A spin-4 Bose gas with collision energies 2, 0, 8, 1, 3: bounds for all particle numbers

N bosons of spin f = 4 share one spatial mode, so each has 9 states. With n_F the number of pairs of total spin F = 0, 2, 4, 6, 8,
H = 2 n₀ + 8 n₄ + n₆ + 3 n₈.
Bound the ground-state energy E_N for every N, and the energy per pair e = lim 2E_N/N².

Bounds are rounded outwards (lower ones down, upper ones up), and the certificate's constant and x_F terms down. Gaps and percentages come from the printed numbers.

The energy per pair is linear in the fractions x_F of pairs with each F, and any condensate bounds it from above. In one Zeeman state the x_F are squared Clebsch–Gordan coefficients, and the energies are about 3 for |4⟩, 2.067 for |3⟩, 4.064 for |2⟩, 2.826 for |1⟩ and 2.861 for |0⟩. The lowest has x = (0, 0, 0, 7/15, 8/15). Among all superpositions of two Zeeman states, the following have the two lowest interior minima. The state √p |3⟩ + √(1 − p) |−2⟩ has (31/15) p² + (2906/715) (1 − p)² + (5101/2145) p(1 − p), which is at most 1.862 at p = 0.766. The state √p |3⟩ + √(1 − p) |−1⟩ has (31/15) p² + (8485/3003) (1 − p)² + (412/143) p(1 − p), which is at most 1.872 at p = 0.689. Varying all 9 amplitudes gives e ≤ 1.806, with x ≈ (0, 0.126, 0.031, 0.486, 0.357).

For k = 1, …, 8, the rank-k multipole's square, N + 2 Σ R_k(F) n_F with the 6j symbol R_k(F) = 9{4 4 F; 4 4 k}, isn't negative. So G_k = Σ R_k(F) x_F ≥ −1/(N − 1), which tends to 0. Minimizing over the x_F under such conditions bounds e from below. Start from e ≥ 0 at x₂ = 1, and each time impose the violated one that gains most. Bounds come from the unrounded minima.
1. G₃ = (−770 x₀ − 167 x₂ + 365 x₄ − 119 x₆ + 196 x₈)/770 is −0.217 there. Imposing G₃ ≥ 0 gives e ≥ 1.380, at x₂ = 196/363 and x₈ = 167/363. In its place, G₁ (which was −0.85) would give 0.944, G₆ (which was −0.51) would give 0.678 and G₄ (which was −0.15) would give 0.259.
2. G₆ = (2860 x₀ − 1469 x₂ + 1030 x₄ + 601 x₆ + 16 x₈)/2860 is −0.275 there. Imposing G₆ ≥ 0 gives e ≥ 1.633, at x₂ ≈ 0.176, x₆ ≈ 0.419 and x₈ ≈ 0.405. In its place, G₁ (which was −0.091) would give 1.460 and G₄ (which was −0.036) would give 1.425.
All 8 now hold. As Σ x_F = 1,
2 x₀ + 8 x₄ + x₆ + 3 x₈ ≥ 1.633 + 5.35 G₃ + 0.921 G₆ + 4.796 x₀ + 3.4992 x₄,
so for every N, 1.633 N(N − 1) − 6.271 N ≤ 2E_N ≤ 1.806 N(N − 1). This certificate is rounded.

Unrounded, the best condensate has G₁ ≈ 0.19, G₂ ≈ 4.6×10⁻⁵, G₃ ≈ 0.0032, G₄ ≈ 0.18, G₅ ≈ 0.26, G₆ ≈ 0.050, G₇ ≈ 0.070, G₈ ≈ 0.070. With its energy rounded up to 1.806, the excess of 0.173 over 1.633 comes from the certificate's terms (multiplier times value in the unrounded state), led by 3.4992·0.0311 for x₄ (63%), 0.921·0.0504 for G₆ (27%) and 5.35·0.00320 for G₃ (10%).

Any q of the bosons have at least the q-particle ground energy, so that energy per pair also bounds e. It can be taken for the plain H, or after subtracting the best multiples of the G_k.
q | levels | e ≥, plain | e ≥, with G_k | gap | time
2 | 5 | 0.000 | 1.633 | 14% | 1 ms
3 | 13 | 0.904 | 1.633 | 14% | 70 ms
4 | 33 | 1.003 | 1.656 | 12% | 0.1 s
6 | 151 | 1.438 | 1.703 | 8.2% | 0.3 s
8 | 526 | 1.534 | 1.713 | 7.4% | 0.9 s
Gaps are shares of 46/15 − 1.806, the gain over the mean pair energy. So 1.713 ≤ e ≤ 1.806, with the lower bound from the row q = 8, whose own certificate isn't printed. With the energy capped at that upper bound, the linear program proves that the optimal condensate has x₀ ≤ 0.037 and a spin per boson, √(20 G₁), of 1.32 to 2.53.

At finite N, the bounds on E_N are:
N | ≥ (same certificate) | ≥ (linear program at this N) | ≤ (diagonalization) | ≤ (condensate)
6 | 5.6 | 10.9 | 21.6 | 27.1
8 | 20.6 | 24.3 | 43.0 | 50.6
9 | 30.5 | 33.9 | 56.8 | 65.1
12 | 70.1 | 71.4 | 108.3 | 119.2
16 | 145.7 | 145.8 | 201.8 | 216.8